OH⁸⁺ at a bond length of 2, lowest π state: a short moment bootstrap, with its complete proof

An electron moves around two fixed nuclei on the z axis: A, of charge 8, at z = −1, and B, of charge 1, at z = 1. Its distances are a from A and b from B. E is the lowest level with angular momentum 1 about the z axis. In atomic units, without the constant Coulomb energy between A and B,
  H = −∇²/2 + V, with V = −8/a − 1/b.
A large variational calculation gives E ≈ −8.48934 (computed), and the continuum for this symmetry starts at 0. The task is to bound E from both sides without a basis set, by a proof that can be checked by hand.

Use the prolate spheroidal coordinates λ = (a + b)/2 and μ = (a − b)/2, and let p = λ² − μ², so that λ ≥ 1, −1 ≤ μ ≤ 1 and V = 7μ/p − 9λ/p. The lowest state is unique and has no nodes beyond those that its symmetry forces, so it is χ times a function of λ and μ, where χ = x + iy. As ∇²χ = 0, ∇²(χf) = χΔf, where Δf = ∇²f + 2∇χ·∇f/χ. Then
  |∇λ|² = (λ² − 1)/p, |∇μ|² = (1 − μ²)/p, ∇λ·∇μ = 0, Δλ = 4λ/p, Δμ = −4μ/p.

Let ψ be the lowest state, ⟨X⟩ the mean of X with weight |ψ|², and g = ∇ ln(ψ/χ). For any function f, ⟨f(H − E)⟩ = 0, which after integrating by parts reads
  ⟨f|g|²/2 + f(V − E) − Δf/4⟩ = 0.
For any vector field Y, integrating by parts gives
  ⟨Y·g + div Y/2⟩ = 0,
where div includes the weight |χ|², so that div(h∇v) = ∇h·∇v + hΔv. Here Y and ∇f must stay bounded near the charges, have no jumps, and grow at most like a power, so that no boundary term is left. The bootstrap keeps a few of these identities, forgets that they come from a wave function, and allows any probability distribution of the configuration and of g that satisfies them. The bound is the lowest energy of any allowed distribution. An identity that this distribution already satisfies can't improve it alone. One that it violates may not either, if other distributions tie with it. To prove a bound, add the identities with multipliers, so that f and Y become sums. Completing the square in g gives
  ⟨f(V − E) − Δf/4 + div Y/2 − |Y|²/(2f)⟩ ≤ 0, provided that f ≥ 0.
So if the function in these brackets is nowhere negative with E₀ in place of E, then (E − E₀)⟨f⟩ ≥ 0, and E ≥ E₀. “Proved” means that this was verified rigorously for all configurations by Bernstein subdivision. Proved bounds are rounded outwards, the window comes from the printed bounds, and its percentage is rounded up. Limits are for ε → 0⁺, and a vanishing probability can still add to a mean that is large there. The distributions are rounded, so they meet even the kept identities only to within about 3% of their terms.

Each round scans a list of 18 simple identities for single additions, taking each f with its matching Y. It also looks for groups, by adding all the identities up to some degree and, if they gain, dropping the least useful in turn. It sets aside additions that gain too little, are numerically doubtful, or would bring more than 6 new identities or 12 in all. Of the rest it keeps the one with the largest estimate of ln(old gap/new gap)/(n + 1), even if another has a better bound. Here n is the number of identities added, and the gap is to the computed E. Any other additions shown are picked afterwards, and only if their bounds are worse and don't nearly tie. The tests on the distributions also come afterwards, and play no part in the choice.

Start with (1) and (2):
  (1) f = 1: ⟨|g|²⟩/2 + 7⟨μ/p⟩ − 9⟨λ/p⟩ − E = 0.
  (2) Y = ∇λ: ⟨∇λ·g⟩ + 2⟨λ/p⟩ = 0.
With f = 1 and Y = 8∇λ, E ≥ −32 is proved.
The allowed distribution with the lowest energy is about this one (computed), which no wave function has:
  probability 1 at λ = 1/ε + 1, μ = 0 (far away, in the midplane), with g = −8∇λ
  probability 8ε at λ = 1, μ = ε − 1 (at A), with g = −8∇λ

Round 1. Some of the candidate identities, tested on this distribution with E = −32:
  (3) Y = λ∇μ: ⟨λ∇μ·g⟩ − 2⟨λμ/p⟩ = 0.
    Here the left side is 0 + 8.00 ≈ 8.00.
  (4) Y = μ∇μ: ⟨μ∇μ·g⟩ + ⟨1/p⟩/2 − 5⟨μ²/p⟩/2 = 0.
    Here the left side is 0 + 2.0 − 10.0 ≈ −8.0.
  (5) Y = ∇μ: ⟨∇μ·g⟩ − 2⟨μ/p⟩ = 0.
    Here the left side is 0 + 8.00 ≈ 8.00.
  (6) f = λμ: ⟨λμ|g|²⟩/2 + 7⟨λμ²/p⟩ − 9⟨λ²μ/p⟩ − E⟨λμ⟩ = 0.
    Here the left side is 0 + 28.0 + 36.0 + 0 ≈ 64.0.
  (7) Y = λμ∇λ: ⟨λμ∇λ·g⟩ + 5⟨λ²μ/p⟩/2 − ⟨μ/p⟩/2 = 0.
    Here the left side is 0 − 10.0 + 2.0 ≈ −8.0.
Adding identities to those kept so far would give (computed):
  (3): E ≥ −16.25
  (4): E ≥ −9.41
  (4) and (5): E ≥ −8.58
  (6) and (7): no gain (meaning under about 1% of what is left to gain)
  (5): E ≥ −10.12
Keep (4) and (5). With f = 1 and Y = 4.06∇λ + (3.54 − 0.5μ)∇μ, E ≥ −8.583 is proved.
The allowed distribution with the lowest energy is about this one (computed), which no wave function has:
  probability 0.968 at λ = 1.276, μ = −0.79 (0.49 from A), with g = −4.06∇λ − 3.94∇μ
  probability 0.032 at λ = 1.28, μ = 1 (on the axis, 0.28 from B), with g = −4.06∇λ − 3.04∇μ

Round 2. Some of the candidate identities, tested on this distribution with E = −8.583:
  (8) Y = μ²∇μ: ⟨μ²∇μ·g⟩ + ⟨μ/p⟩ − 3⟨μ³/p⟩ = 0.
    Here the left side is −0.89 − 0.71 + 1.28 ≈ −0.32.
  (3) as above.
    Here the left side is −1.82 + 1.82 ≈ 0.00.
  (9) Y = μ∇λ: ⟨μ∇λ·g⟩ + 2⟨λμ/p⟩ = 0.
    Here the left side is 1.81 − 1.82 ≈ −0.01.
Adding identities to those kept so far would give (computed):
  (8): E ≥ −8.513
  (3): no gain
  (9): no gain
Keep (8). The optimum is near f = 1 and Y = 4.04∇λ + (3.72 − 0.476μ − 0.222μ²)∇μ.
The search goes on, and adds identities in two more rounds. A short proof is then sought for each round in turn, from the last back, and this is the latest round that gives one. The best bound proved along the way, by Bernstein subdivision, is E ≥ −8.49074, with f = 1 − 0.0248λ − 0.4464μ + 0.005λ² − 0.328μ² and Y = (3.95152 − 1.8μ − 1.35μ²)∇λ + (3.63957 − 0.092λ − 2.3104μ − 1.373μ²)∇μ.

No short proof is found for E₀ = −8.516, so settle for E₀ = −8.52. Try larger and larger scales for the multipliers, rounding them to whole numbers one at a time and optimizing the rest again. The shortest proof found has f = 50 and Y = 202∇λ + (186 − 24μ − 11μ²)∇μ. Then
  Δf = 0
  div Y = −2(12 − 404λ + 383μ − 60μ² − 33μ³)/p
  |Y|² = 40804(λ² − 1)/p + (1 − μ²)(186 − 24μ − 11μ²)²/p
  U = f(V − E₀) − Δf/4 + div Y/2 = −(12 + 46λ + 33μ − 426p − 60μ² − 33μ³)/p
No term of f is negative, so it remains to show that 2fU ≥ |Y|². Multiply by D = λ² − μ², which is positive:
  2DU = −24 − 92λ − 66μ + 852λ² − 732μ² + 66μ³
  D|Y|² = −6208 − 8928μ + 40804λ² − 38112μ² + 9456μ³ + 3637μ⁴ − 528μ⁵ − 121μ⁶
  N = D(2fU − |Y|²) = 5008 − 4600λ + 5628μ + 1796λ² + 1512μ² − 6156μ³ − 3637μ⁴ + 528μ⁵ + 121μ⁶
N/(Df²) is lowest near λ = 1.3, μ = −0.69, so try simple squares, including some that are small there, along with factors that can't be negative in any configuration, and choose among them by linear programming:
  N = 10(1 − μ²)(2 + 3μ)²(38 + 3μ²) + 73(9 − 7λ)²/2 + 24(1 − μ)(2 + 3μ)² + (12 + 14λ + μ² + λμ²)(λ − 1)/2 + (1 + λ² + 88μ⁴)(1 − μ²)/2 + 6(1 + 3μ⁴)(1 + μ) + 435(1 + μ)²(1 − μ²)² + 6μ⁴
In the final forms, every term is a product of squares and of factors that are nonnegative in the allowed ranges, so N ≥ 0 everywhere, and E ≥ −8.52.

For an upper bound, try ψ = χP exp(−S), with S = αλ and P a polynomial. With the parameters optimized (computed), a constant polynomial gives −4.8002. Add up to three more terms, one at a time, for as long as each closes at least 5% of the gap to the computed E and leaves the working short.
For the first of them, 10 candidates are tried. The best, and a few of those that do clearly worse, would give:
  λμ²: −4.9491
  μ: −6.5112
  μ⁴: −4.9294
Keep μ.
The other nine are tried for the next term, and are listed in the same way:
  λ²: −6.5112
  λ²μ²: −7.5000
  μ²: −7.6821
  λμ²: −7.6332
Keep μ².
The other eight are tried for the next term, and are listed in the same way:
  μ³: −8.2558
  λμ: −7.6821
  λ²μ²: −7.6821
Keep μ³.

Take S = 4λ and P = 1 − 4μ + 16μ² − 16μ³. By the variational principle E ≤ ⟨WP² + |∇P|²/2⟩/⟨P²⟩, where ⟨X⟩ is now the mean of X with weight |χ|² exp(−2S). Here
  W = V + ΔS/2 − |∇S|²/2 = (8 − λ + 7μ − 8λ²)/p
  P² = 1 − 8μ + 48μ² − 160μ³ + 384μ⁴ − 512μ⁵ + 256μ⁶
  |∇P|²/2 = 8(1 − 16μ + 87μ² − 176μ³ + 56μ⁴ + 192μ⁵ − 144μ⁶)/p
The volume element times |χ|² is proportional to (1 − μ²)(λ² − 1)(λ² − μ²), with μ from −1 to 1 and λ from 1 to ∞. Every integrand is then a polynomial times exp(−kλ), and the integrals Aₙ of λⁿ exp(−kλ) obey Aₙ = A₀ + nAₙ₋₁/k.
With the exact means, ⟨P²⟩ ≈ 42.2848 and ⟨WP² + |∇P|²/2⟩ ≈ −348.580, which proves E ≤ −8.2436.

Together, −8.52 ≤ E ≤ −8.2436, a window of 0.2764. The continuum for this symmetry starts at 0, so the state is bound, and the window is at most 3.4% of its binding energy.